Proving Temple's hypothesis for ¹A′, ³A′ and ³A″ in BHeH⁶⁺ (isosceles triangle with apex angle 120°, R = 1 bohr)

Two electrons move in the continuum around fixed nuclei: B and H are each a distance R from He, at an angle of 120°, where R = 1. In atomic units Ĥ = h₁ + h₂ + 1/r₁₂, with h = −∇²/2 − 5/r_B − 2/r_He − 1/r_H. Energies omit the nuclear repulsion, 2/1 + 10/1 + 5/1.732 ≈ 14.887. The point group is Cs, with B at (0.45, 0, 0), He at (−0.52, −0.24, 0) and H at (−1.21, 0.48, 0). In each of the sectors ¹A′ (totally symmetric), ³A′ and ³A″ (transforming like z), the levels are E₀ ≤ E₁ ≤ …, with each multiplet counted once. How much repulsion must a bound on E₁ keep for Temple's inequality to bound E₀?

Bounds are rounded outwards (lower ones and ρ down, upper ones up). Gaps and widths come from the printed numbers, and the gaps are rounded up.

For a normalized ψ of K symmetrized correlated Gaussians, λ = ⟨Ĥ⟩ is an upper bound and r = (Ĥ − λ)ψ is the residual. If λ < ρ ≤ E₁, then (Ĥ − E₀)(Ĥ − ρ) ≥ 0, which gives Temple's E₀ ≥ λ − ‖r‖²/(ρ − λ). Even with half its kinetic energy, h is certified to stay above −30. So with T the electrons' kinetic energy and any s > 0, Ĥ + c ≥ (T + s)/2 for c = 60 + s/2. Dividing the product by Ĥ + c discounts the residual's short wavelengths, and gives the weighted bound E₀ ≥ λ − μ(ρ + c)/(ρ − λ) for a certified μ ≥ 2⟨r|(T + s)⁻¹|r⟩. Both norms are rounded up far enough to cover the rounding of λ.

The states of h below −2.64 are counted by the eigenvalues above 1 of its Birman–Schwinger kernel. Expanding that in 1518 Sturmians, with a bound on the rest, shows that eigenvalue number 14 is at most 0.968, so there are only 13: 9×a′ + 4×a″. Gaussian orbitals |i⟩ approximate those, and 5×a′ + 2×a″ more, marked °, allow for correlation. Bounds on their residuals prove h ≥ Σ eᵢ|i⟩⟨i| − 2.64(1 − P), where P projects on all 20. These are the main ones used below, with their radius about the centre of charge, their mean inverse distance from each kind of centre (which shows where they sit) and their e:

orbital | √⟨r²⟩ | ⟨1/r_B⟩ | ⟨1/r_He⟩ | ⟨1/r_H⟩ | e
1a′ | 0.556 | 4.98 | 1.02 | 0.58 | −15.104
2a′ | 0.784 | 1.26 | 2.36 | 0.97 | −7.579
3a′ | 1.02 | 1.29 | 0.97 | 0.71 | −5.490
1a″ | 1.01 | 1.33 | 0.95 | 0.60 | −5.423
4a′ | 1.4 | 1.33 | 0.67 | 0.48 | −4.830
5a′ | 1.3 | 1.00 | 1.05 | 1.30 | −4.217
6a′ | 1.4 | 0.88 | 1.07 | 0.89 | −3.738
2a″ | 1.5 | 0.81 | 0.86 | 0.72 | −3.448
7a′ | 1.8 | 0.71 | 0.88 | 0.57 | −3.327
3a″ | 1.7 | 0.70 | 0.66 | 0.54 | −3.021
9a′ | 2.2 | 0.66 | 0.56 | 0.46 | −2.762
4a″ | 2.2 | 0.66 | 0.55 | 0.42 | −2.733
11a′° | 1.1 | 2.91 | 1.67 | 0.77 | −1.648
5a″° | 1.2 | 1.49 | 1.26 | 0.67 | −1.055
13a′° | 1.3 | 2.17 | 2.32 | 0.74 | −0.723
14a′° | 1.4 | 1.90 | 1.11 | 0.61 | −0.477
6a″° | 1.4 | 1.97 | 0.90 | 0.55 | −0.445

Without repulsion a configuration has its bare energy, the sum of its e. A state with an electron outside P is only known to lie above −15.104 − 2.64 = −17.744, a ceiling on every bound from these orbitals. Bazley's projection restores part of the repulsion: by Cauchy–Schwarz, 1/r₁₂ is at least the operator that is (Q r₁₂ Q)⁻¹ on a set Q of configurations and 0 elsewhere, so that replacement lowers every level. A bound is set either by an eigenvalue of the matrix inside Q or by something left outside. Q starts from the lowest two configurations. Each later step adds the lowest one outside if that holds the bound down, and otherwise the one that gains most at that step. The first few give a certificate: with their bare energies D on a diagonal and a rounded matrix M ≥ Q r₁₂ Q, completing squares in D + M⁻¹ − x leaves as many negative ones as there are eigenvalues below x. That is done with the exact M⁻¹ and shown rounded, without terms under 0.0005, and rounding M and x can leave it a little below the table's row for the same configurations. The conclusions use each table's last row, and not these short certificates. Each table also shows how far below λ the two bounds on E₀ fall with that ρ, rounded up.

¹A′ has 14·15/2 (a′⊗a′) + 6·7/2 (a″⊗a″) = 126 configurations. With K = 128 (7.2 s), λ = −27.2545752, ‖r‖² = 3.51, s = 20, c = 70 and μ = 7.73×10⁻⁶.

added to Q | its bare energy | ρ set by | ρ | ρ − λ | Temple gap | weighted gap
nothing |  | 1a′ 2a′ | −22.683 | 4.5715752 | 0.768 | 0.0000801
(1a′)² | −15.104 − 15.104 = −30.208 | 1a′ 2a′ | −22.683 | 4.5715752 | 0.768 | 0.0000801
1a′ 2a′ | −15.104 − 7.579 = −22.683 | Q's matrix | −21.682 | 5.5725752 | 0.630 | 0.0000671
1a′ 5a′ | −15.104 − 4.217 = −19.321 | Q's matrix | −21.642 | 5.6125752 | 0.626 | 0.0000667
1a′ 11a′° | −15.104 − 1.648 = −16.752 | Q's matrix | −21.609 | 5.6455752 | 0.622 | 0.0000663
1a′ 13a′° | −15.104 − 0.723 = −15.827 | Q's matrix | −21.590 | 5.6645752 | 0.620 | 0.0000661
1a′ 7a′ | −15.104 − 3.327 = −18.431 | Q's matrix | −21.575 | 5.6795752 | 0.619 | 0.0000660
all 126 |  | Q's matrix | −21.530 | 5.7245752 | 0.614 | 0.0000655

Dropping the repulsion already gives ρ > λ. For the first three, with x = −21.644:

rows of M | rows of M⁻¹, to four decimals | diagonal of D + M⁻¹ − x
0.442  −0.089  −0.051 | 2.3229  0.2319  0.1192 | −6.2411
−0.089  1.024  −0.258 | 0.2319  1.0441  0.1880 | 0.0051
−0.051  −0.258  1.496 | 0.1192  0.1880  0.7049 | 3.0279

The quadratic form is about −6.241(v₁ − 0.037v₂ − 0.019v₃)² + 3.030(v₃ + 0.063v₂)² + 0.0015v₂². Outside Q nothing is below 1a′ 3a′ at −20.594, so E₁ ≥ −21.644, against the table's −21.642.

³A′ has 14·13/2 (a′⊗a′) + 6·5/2 (a″⊗a″) = 106 configurations. With K = 256 (27 s), λ = −21.637196, ‖r‖² = 2.63, s = 20, c = 70 and μ = 1.42×10⁻⁵.

added to Q | its bare energy | ρ set by | ρ | ρ − λ | Temple gap | weighted gap
nothing |  | 1a′ 3a′ | −20.594 | 1.043196 | 2.53 | 0.000673
1a′ 2a′ | −15.104 − 7.579 = −22.683 | 1a′ 3a′ | −20.594 | 1.043196 | 2.53 | 0.000673
1a′ 3a′ | −15.104 − 5.490 = −20.594 | 1a′ 4a′ | −19.934 | 1.703196 | 1.55 | 0.000418
1a′ 4a′ | −15.104 − 4.830 = −19.934 | Q's matrix | −19.627 | 2.010196 | 1.31 | 0.000356
1a′ 9a′ | −15.104 − 2.762 = −17.866 | Q's matrix | −19.605 | 2.032196 | 1.30 | 0.000353
1a′ 14a′° | −15.104 − 0.477 = −15.581 | Q's matrix | −19.580 | 2.057196 | 1.28 | 0.000349
1a′ 6a′ | −15.104 − 3.738 = −18.842 | Q's matrix | −19.569 | 2.068196 | 1.28 | 0.000347
all 106 |  | Q's matrix | −19.524 | 2.113196 | 1.25 | 0.000340

Dropping the repulsion already gives ρ > λ. For the first three, with x = −19.628:

rows of M | rows of M⁻¹, to four decimals | diagonal of D + M⁻¹ − x
1.071  −0.028  −0.075 | 0.9387  0.0238  0.0621 | −2.1163
−0.028  1.035  0.027 | 0.0238  0.9674  −0.0217 | 0.0014
−0.075  0.027  1.124 | 0.0621  −0.0217  0.8943 | 0.5883

The quadratic form is about −2.116(v₁ − 0.011v₂ − 0.029v₃)² + 0.590(v₃ − 0.036v₂)² + 0.0009v₂². Outside Q nothing is below 1a′ 5a′ at −19.321, so E₁ ≥ −19.628, against the table's −19.627.

³A″ has 14·6 (a′⊗a″) = 84 configurations. With K = 256 (42 s), λ = −19.39444, ‖r‖² = 3.00, s = 20, c = 70 and μ = 3.29×10⁻⁵.

added to Q | its bare energy | ρ set by | ρ | ρ − λ | Temple gap | weighted gap
nothing |  | 1a′ 2a″ | −18.552 | 0.84244 | 3.57 | 0.00201
1a′ 1a″ | −15.104 − 5.423 = −20.527 | 1a′ 2a″ | −18.552 | 0.84244 | 3.57 | 0.00201
1a′ 2a″ | −15.104 − 3.448 = −18.552 | 1a′ 3a″ | −18.125 | 1.26944 | 2.37 | 0.00135
1a′ 3a″ | −15.104 − 3.021 = −18.125 | Q's matrix | −17.893 | 1.50144 | 2.00 | 0.00115
1a′ 5a″° | −15.104 − 1.055 = −16.159 | Q's matrix | −17.850 | 1.54444 | 1.95 | 0.00112
1a′ 6a″° | −15.104 − 0.445 = −15.549 | Q's matrix | −17.840 | 1.55444 | 1.93 | 0.00111
4a′ 2a″ | −4.830 − 3.448 = −8.278 | Q's matrix | −17.839 | 1.55544 | 1.93 | 0.00111
all 84 |  | Q's matrix | −17.830 | 1.56444 | 1.92 | 0.00110

Dropping the repulsion already gives ρ > λ. For the first three, with x = −17.894:

rows of M | rows of M⁻¹, to four decimals | diagonal of D + M⁻¹ − x
1.007  −0.181  0.013 | 1.0141  0.1168  −0.0058 | −1.6189
−0.181  1.570  −0.031 | 0.1168  0.6506  0.0113 | −0.0074
0.013  −0.031  1.653 | −0.0058  0.0113  0.6052 | 0.3742

The quadratic form is about −1.619(v₁ − 0.072v₂ + 0.004v₃)² + 0.374(v₃ + 0.029v₂)² + 0.0007v₂². Outside Q nothing is below 1a′ 4a″ at −17.837, so E₁ ≥ −17.894, against the table's −17.893.

Below, E₀ is enclosed by λ and the smallest gap. Separate Ritz calculations bound E₁ from above. The width of E₀'s enclosure is given relative to the ionization energy (the ion's ground energy, from a separate trial function, less this level's upper bound: −15.101 + 27.254 = 12.153 for ¹A′, −15.101 + 21.637 = 6.536 for ³A′, −15.101 + 19.394 = 4.293 for ³A″).

sector | leading configurations of E₀ → E₁ (uncertified) | E₀ | width | E₁ | E₁ − E₀
¹A′ | (1a′)² (98%) → 1a′ 2a′ (97%) | [−27.2546407, −27.2545752] | 0.00054% | [−21.53, −21.472] | [5.724, 5.783]
³A′ | 1a′ 2a′ (99%) → 1a′ 3a′ (96%) | [−21.637536, −21.637196] | 0.0052% | [−19.524, −19.491] | [2.113, 2.147]
³A″ | 1a′ 1a″ (97%) → 1a′ 2a″ (98%) | [−19.39554, −19.39444] | 0.026% | [−17.83, −17.774] | [1.564, 1.622]

The second Ritz value of ψ's Gaussians, −21.443 in ¹A′ and −19.222 in ³A′, is above E₁ and would be a false ρ. The lowest triplet is ³A′, as the same methods give ³A″ ≥ −19.39554.